A three-state model of the valence population of C in carbon monosulfide, bounded by hand

Carbon monosulfide, CS, has a bond of 1.53 Å, with z pointing from C to S. Take the Coulomb Hamiltonian Ĥ of 10 electrons (12 more are frozen) in 8 orbitals: 5σ² 6σ² 7σ² 2π⁴ of Hartree–Fock (RHF) in cc-pVTZ, and the 3 virtual combinations closest to the STO-3G space. A is the valence population of C, the number of electrons in its atomic orbitals. Atomic orbitals are the valence STO-3G functions, projected on the active orbitals and Löwdin-orthogonalized.

Keep only the RHF determinant Φ and the normalized parts 2π² → 3π² of ĤΦ and 2π → 3π of AΦ. In that order, rounding defines a finite model. With rows separated by semicolons, the energy above Φ's, in 0.01 Eh, is
H = [0, 21, 0; 21, 106, 22; 0, 22, 57],
and A = 4.1645 + 0.01B, with
B = [0, 0, 90; 0, 88, 108; 90, 108, 44].
Enclose ⟨B⟩ in the lowest eigenvector ψ of H, whose eigenvalue is E₀. Bounds are rounded outwards.

The bounds on s² and 2sΔ, and the second proof's energy U, are rounded up before they are used. Widths and the percentage come from the printed numbers.

Without its first row and column, H has Gershgorin discs that start at 106 − 22 = 84 and 57 − 22 = 35. By interlacing, its second eigenvalue is at least β = 35. The discs of B give −154 ≤ B ≤ 242. A trial vector with mean energy U and variance σ² is within an angle of ψ whose sine s obeys s² ≤ σ²/(σ² + (β − U)²). If B has mean b and variance Δ² in it, splitting ψ along and across it gives b − 2sΔ − s²(b + 154) ≤ ⟨B⟩ ≤ b + 2sΔ + s²(242 − b).

Φ itself has U = b = 0, σ² = 21² = 441 and Δ² = 90² = 8100. So s² ≤ 441/(441 + 35²) ≈ 0.265, 2sΔ ≤ 92.7, and ⟨B⟩ lies in [−134, 157].

First-order perturbation theory gives (1, −21/106, 0/57), and 20 times that rounds to v = (20, −4, 0). Then v·v = 416, Hv = (−84, −4, −88) and Bv = (0, −352, 1368), so U = −1664/416 ≈ −4.0000, σ² = 14816/416 − U² ≈ 19.615, b = 1408/416 ≈ 3.385 and Δ² = 1995328/416 − b² ≈ 4785. So s² ≤ 19.615/(19.615 + 39²) ≈ 0.0128, 2sΔ ≤ 15.7, and ⟨B⟩ lies in [−15, 23].

Correcting each entry but the first by its residual over H_ii − U gives (20, −4 + 20/110, 88/61), and 5 times that rounds to v = (100, −19, 7). Then v·v = 10410, Hv = (−399, 240, −19) and Bv = (630, −916, 7256), so U = −44593/10410 ≈ −4.28367, σ² = 217162/10410 − U² ≈ 2.5111, b = 131196/10410 ≈ 12.603 and Δ² = 53885492/10410 − b² ≈ 5017. So s² ≤ 2.5111/(2.5111 + 39.284²) ≈ 0.00163, 2sΔ ≤ 5.72, and ⟨B⟩ lies in [6, 19].

Correcting each entry but the first by its residual over H_ii − U gives (100, −19 − 158.6/110.3, 7 − 11/61.3), and 5 times that rounds to v = (500, −102, 34). Then v·v = 261560, Hv = (−2142, 436, −306) and Bv = (3060, −5304, 35480), so U = −1125876/261560 ≈ −4.3044655, σ² = 4871896/261560 − U² ≈ 0.097880, b = 3277328/261560 ≈ 12.530 and Δ² = 1296326416/261560 − b² ≈ 4799. So s² ≤ 0.097880/(0.097880 + 39.304²) ≈ 6.34×10⁻⁵, 2sΔ ≤ 1.11, and ⟨B⟩ lies in [11.4, 13.7].

A second proof needs no gap. If H + λB − L is positive, its mean in ψ gives λ⟨B⟩ ≥ L − E₀ ≥ L − U, with U = −4.3044 from the last v. Each L is just under the lowest eigenvalue of H + λB, found numerically, at the best of 12 round λ of each sign. For λ = 0.005 and L = −4.2419 that matrix is [4.2419, 21, 0.45; 21, 110.6819, 22.54; 0.45, 22.54, 61.4619]. Eliminating from the last row up, exactly but shown rounded, leaves [4.23861, 20.83497; 20.83497, 102.41578], and finally 4.23861 − 20.83497²/102.41578 ≈ 4×10⁻⁵. All pivots are positive, so ⟨B⟩ ≥ (−4.2419 + 4.3044)/0.005 = 12.5.

For λ = −0.005 and L = −4.3749 that matrix is [4.3749, 21, −0.45; 21, 109.9349, 21.46; −0.45, 21.46, 61.1549]. Eliminating from the last row up, exactly but shown rounded, leaves [4.37159, 21.15791; 21.15791, 102.40432], and finally 4.37159 − 21.15791²/102.40432 ≈ 0.0001. All pivots are positive, so ⟨B⟩ ≤ (−4.3749 + 4.3044)/(−0.005) = 14.1.

The second proof's interval is 1.4 times narrower than the first proof's best. Together they put ⟨B⟩ in [12.5, 13.7], and this model's ⟨A⟩ in [4.2895, 4.3015]. Diagonalization (uncertified) gives E₀ = −4.3062, a second eigenvalue of 49.6 against β = 35, and ⟨B⟩ = 13.294, of whose size the width is 9.0%. With all ¹A₁ states of these orbitals, ⟨A⟩ would be 4.253; the bounds cover neither the truncation nor the rounding.